How much charge puts PN²¹⁺'s 3dδ level at −18?

An electron in ℝ³ has H = −½Δ − λ(15/r_A + 7/r_B) in atomic units, with A and B fixed 0.5 apart. 3dδ is the lowest level with axial angular momentum 2. We enclose the coupling λ at which its energy is −18.

Bounds are rounded outwards (lower ones down, upper ones up), and the denominator ⟨P·WP⟩ is rounded down. Gaps come from the printed bounds.

Put ξ = (r_A+r_B)/0.5, η = (r_B−r_A)/0.5 and ψ = (x+iy)²e^(−1.5ξ)P(ξ,η), with AB along z. Times 2r_Ar_B, the equation becomes LP = λWP, with W = 11ξ + 4η ≥ 7 and
LP = −(ξ²−1)(P_ξξ − 3P_ξ) − 6ξ(P_ξ − 1.5P) − (1−η²)(P_ηη − 2.25P) + 6ηP_η.
L is symmetric for the weight [(ξ²−1)(1−η²)]²e^(−3ξ), under which ξ and η are independent, with ⟨ξ⟩ = 47/21, ⟨ξ²⟩ = 115/21, ⟨ξ³⟩ = 925/63, ⟨ξ⁴⟩ = 8153/189, ⟨η²⟩ = 1/7, ⟨η⁴⟩ = 1/21, ⟨η⁶⟩ = 5/231 and ⟨η⁸⟩ = 5/429.

λ is the lowest eigenvalue of this problem, and Temple's bound needs a floor ρ under the second. The values of 1/λ are the eigenvalues of the attraction relative to −½Δ + 18. For one charge Z they are (1/6)Z times 1/3 (once), 1/4, 1/5, …, from hydrogen's levels at m = 2. By Weyl's inequality, the sum's second is at most A's second plus B's first. So 1/λ₂ ≤ (5/2)(1/4) + (7/6)(1/3), and ρ = 72/73 will do. Adding the two top ones already gives λ ≥ 9/11.

L acts as
L(1) = 2.25 + 9ξ − 2.25η²,
L(η) = 8.25η + 9ξη − 2.25η³,
L(η²) = −2 + 16.25η² + 9ξη² − 2.25η⁴,
L(ξ) = −3 − 3.75ξ + 12ξ² − 2.25ξη²,
so P = 12 + ξ + 8η + 4η² has LP = 16 + 104.25ξ + 66η + 12ξ² + 72ξη + 38η² + 33.75ξη² − 18η³ − 9η⁴ and WP = 132ξ + 48η + 11ξ² + 92ξη + 32η² + 44ξη² + 16η³.
Then ⟨P·LP⟩/⟨P·WP⟩ ≈ 5244.006/5945.054, the mean, is between 0.88207 and 0.88208, so λ ≤ 0.88208. The residual f = LP − 0.88WP is
16 − 11.91ξ + 23.76η + 2.32ξ² − 8.96ξη + 9.84η² − 4.97ξη² − 32.08η³ − 9η⁴.
Averaged over η, f² is about 319.32 − 463.29ξ + 250.18ξ² − 58.557ξ³ + 5.3824ξ⁴, and its exact coefficients give ⟨f²⟩ ≤ 24.9. The variance is at most ⟨f²/W⟩/⟨P·WP⟩, and W ≥ 7 puts that under 24.9/(7×5945.054) ≤ 0.000599. Temple's bound, mean − variance/(ρ − mean), is λ ≥ 0.88207 − 0.000599/(72/73 − 0.88208) ≥ 0.8763.

Goerisch's device recovers what W ≥ 7 wastes: for any polynomial w, ⟨f²/W⟩ ≤ 2⟨fw⟩ − ⟨Ww²⟩ + ⟨(f−Ww)²⟩/7. From 3.56 at w = 0, the best w of degrees (0,1) in ξ and η gives 2.19 (λ ≥ 0.87853), (1,2) gives 1.85 (λ ≥ 0.87908), (1,4) gives 1.30 (λ ≥ 0.87997), (2,6) gives 0.983 (λ ≥ 0.88048) and (4,8) gives 0.918 (λ ≥ 0.88058).

At w = 0, dropping any term but the 12 from 12 + ξ + 8η + 4η² leaves [0.765, 0.895] without 8η, [0.855, 0.884] without 4η² and [0.868, 0.883] without ξ.

Lehmann's method maximizes Temple's bound over all P of given degrees in ξ and η, still with ρ = 72/73. The small w has the same degrees as P, and the large w, which the gap refers to, one more in ξ and two more in η. Each row raises whichever degree turns out to help more.
degrees | λ ≥ (small w) | λ ≥ (large w) | λ ≤ | gap/λ | time
(0,0) | 0.751 | 0.847 | 0.897 | 5.7% | 1 ms
(0,1) | 0.849 | 0.871 | 0.885 | 1.6% | 2 ms
(0,2) | 0.8695 | 0.8776 | 0.8828 | 0.59% | 3 ms
(1,2) | 0.87956 | 0.88089 | 0.88172 | 0.094% | 7 ms
(1,3) | 0.88091 | 0.88134 | 0.88167 | 0.037% | 10 ms
(2,3) | 0.881477 | 0.881571 | 0.881631 | 0.0068% | 30 ms
(3,3) | 0.881543 | 0.881599 | 0.881629 | 0.0034% | 40 ms
(3,4) | 0.8816132 | 0.8816209 | 0.8816272 | 0.00071% | 70 ms
(4,4) | 0.8816229 | 0.8816253 | 0.8816270 | 0.00019% | 0.1 s

By scaling, charges 15 and 7 at the distance 0.5λ have the energy (−18)/λ². By the virial theorem, distance times energy falls as they part, so PN²¹⁺ at 0.5 has 3dδ below (−18)/0.881627 ≤ −20.41.